Weighted Anderson clusters for a spin-½ Heisenberg strip with two sites, one pentagon and one hexagon per cell

Each cell n ∈ ℤ has spins aₙ and bₙ of length ½ (ħ = 1), and

H = Σₙ [0.5 aₙ·aₙ₊₁ + aₙ·bₙ₊₁ + bₙ·aₙ₊₂].

Bound the ground-state energy per cell, e, by sharing each coupling among its copies in a finite cluster, equally and then optimally.

Gaps come from the printed, rounded bounds.

If the translates of K add up to H, then e is at least K's lowest level. All bounds are verified and rounded outwards. On the consecutive sites a₁, b₁, a₂, b₂, a₃ (written a₁…a₃), equal shares give

K = (1/4) (a₁·a₂ + a₂·a₃) + a₁·b₂ + b₁·a₃.

The sectors of K begin at −1.5261 for total spin ½ (5 multiplets), −0.463 for 3/2 (4) and 0.625 for 5/2 (1). The lowest is a root of 32λ³ + 52λ² − 5λ − 15. So e ≥ −1.527.

On b₁…b₄, equal shares give

K = (1/4) (a₂·a₃ + a₃·a₄) + (1/2) (a₂·b₃ + a₃·b₄ + b₁·a₃ + b₂·a₄).

The sectors of K begin at −1.2741 for total spin ½ (14 multiplets), −0.836 for 3/2 (14), −0.356 for 5/2 (6) and 0.625 for 7/2 (1). So e ≥ −1.275.

The lowest multiplet has ⟨a₂·b₃⟩ = −0.74 and ⟨a₃·b₄⟩ = −0.49; ⟨b₁·a₃⟩ = −0.49 and ⟨b₂·a₄⟩ = −0.74. To first order, moving part of a positive coupling to a copy with a higher mean raises the level. Optimizing and rounding gives

K = 0.25 a₂·a₃ + 0.25 a₃·a₄ + a₃·b₄ + b₁·a₃.

The sectors of K begin at −(5 + √145)/16 ≈ −1.0651 for total spin ½, −(5 + √145)/16 ≈ −1.0651 for 3/2, −(5 + √145)/16 ≈ −1.0651 for 5/2 and 0.625 for 7/2. So e ≥ −1.066. These shares leave b₂ and b₃ out altogether. This cluster's −1.065 in the table below uses the shares before rounding.

Matrix-product states of bond dimension χ give e ≤ −0.675 (χ = 2), −0.822 (χ = 4), −0.896 (χ = 8), −0.907 (χ = 16), −0.916 (χ = 32) and −0.918 (χ = 48). For 12 of the 20 clusters tried, picked by their results, the table has the lower bound with equal shares, that level's total spin, and the bound with optimized shares. A gap is the distance to −0.918 as a fraction of |e| ≈ 0.918.

cluster | spins | states | equal shares | total spin | gap | optimized | gap | time
a₁…a₃ | 5 | 32 | −1.527 | ½ | 66% | −1.527 | 66% | 0.01 s
a₁…b₃ | 6 | 64 | −1.522 | 0 | 66% | −1.517 | 65% | 0.02 s
b₁…b₄ | 7 | 128 | −1.275 | ½ | 39% | −1.065 | 16% | 0.04 s
a₁…b₄ | 8 | 256 | −1.138 | 1 | 24% | −1.044 | 14% | 0.09 s
b₁…b₅ | 9 | 512 | −1.038 | ½ | 13% | −1.037 | 13% | 0.04 s
a₁…b₅ | 10 | 1024 | −1.064 | 1 | 16% | −1.029 | 12% | 0.2 s
b₁…b₆ | 11 | 2048 | −1.084 | ½ | 18% | −1.026 | 12% | 0.3 s
a₁…b₆ | 12 | 4096 | −1.095 | 0 | 19% | −1.026 | 12% | 0.9 s
a₁…a₇ | 13 | 8192 | −1.061 | ½ | 16% | −0.986 | 7.4% | 0.7 s
b₁…b₇ | 13 | 8192 | −1.058 | ½ | 15% | −0.984 | 7.2% | 1 s
a₁…b₇ | 14 | 16384 | −1.025 | 1 | 12% | −0.974 | 6.1% | 4 s
b₁…a₈ | 14 | 16384 | −1.025 | 1 | 12% | −0.974 | 6.1% | 4 s

So −0.974 ≤ e ≤ −0.918. The lower bound comes from the row a₁…b₇, by a separate certificate that is not printed. On b₁…b₆ optimizing gains 0.058. With the rest kept equal, reweighting aₙ·aₙ₊₁ alone recovers 2% of the unrounded gain; aₙ·bₙ₊₁ and bₙ·aₙ₊₂ alone, 94% (separate gains need not add up).

On b₁…a₈, the rounded shares below, listed from left to right, prove e ≥ −0.975. This cluster's −0.974 in the table above uses the shares before rounding. At the optimum, some state of the lowest level gives all copies of a term one mean. The means are uncertified.

term | copies' means at equal shares | new shares | common mean at the optimum | trial state
aₙ·aₙ₊₁ | −0.12, −0.06, −0.13, −0.11, −0.07, −0.21 | 0.07, 0.09, 0.1, 0.16, 0.06, 0.02 | −0.122 | −0.115
aₙ·bₙ₊₁ | −0.64, −0.47, −0.33, −0.47, −0.62 | 0.11, 0.39, 0.02, 0.28, 0.2 | −0.457 | −0.430
bₙ·aₙ₊₂ | −0.48, −0.60, −0.29, −0.30, −0.59, −0.49 | 0.2, 0.02, 0.27, 0.39, 0.01, 0.11 | −0.456 | −0.430

Periodic rings have the uncertified energies per cell −1.0220 for 6 cells (below [−0.974, −0.918]), −0.8575 for 7 (above) and −0.9067 for 8 (above).

With coupling J on aₙ·bₙ₊₁ and bₙ·aₙ₊₂, the cluster b₁…b₄ has these rounded best shares. The upper bounds use χ ≤ 16.

J | equal-share bound | shares of aₙ·aₙ₊₁ | aₙ·bₙ₊₁ | bₙ·aₙ₊₂ | e ≥ | e ≤
0.25 | −0.414 | 0.25, 0.25 | 0, 0.25 | 0.25, 0 | −0.375 | −0.303
0.5 | −0.677 | 0.25, 0.25 | 0, 0.5 | 0.5, 0 | −0.588 | −0.490
1.5 | −1.891 | 0.25, 0.25 | 0, 1.5 | 1.5, 0 | −1.558 | −1.335
2 | −2.512 | 0.25, 0.25 | 0, 2 | 2, 0 | −2.054 | −1.765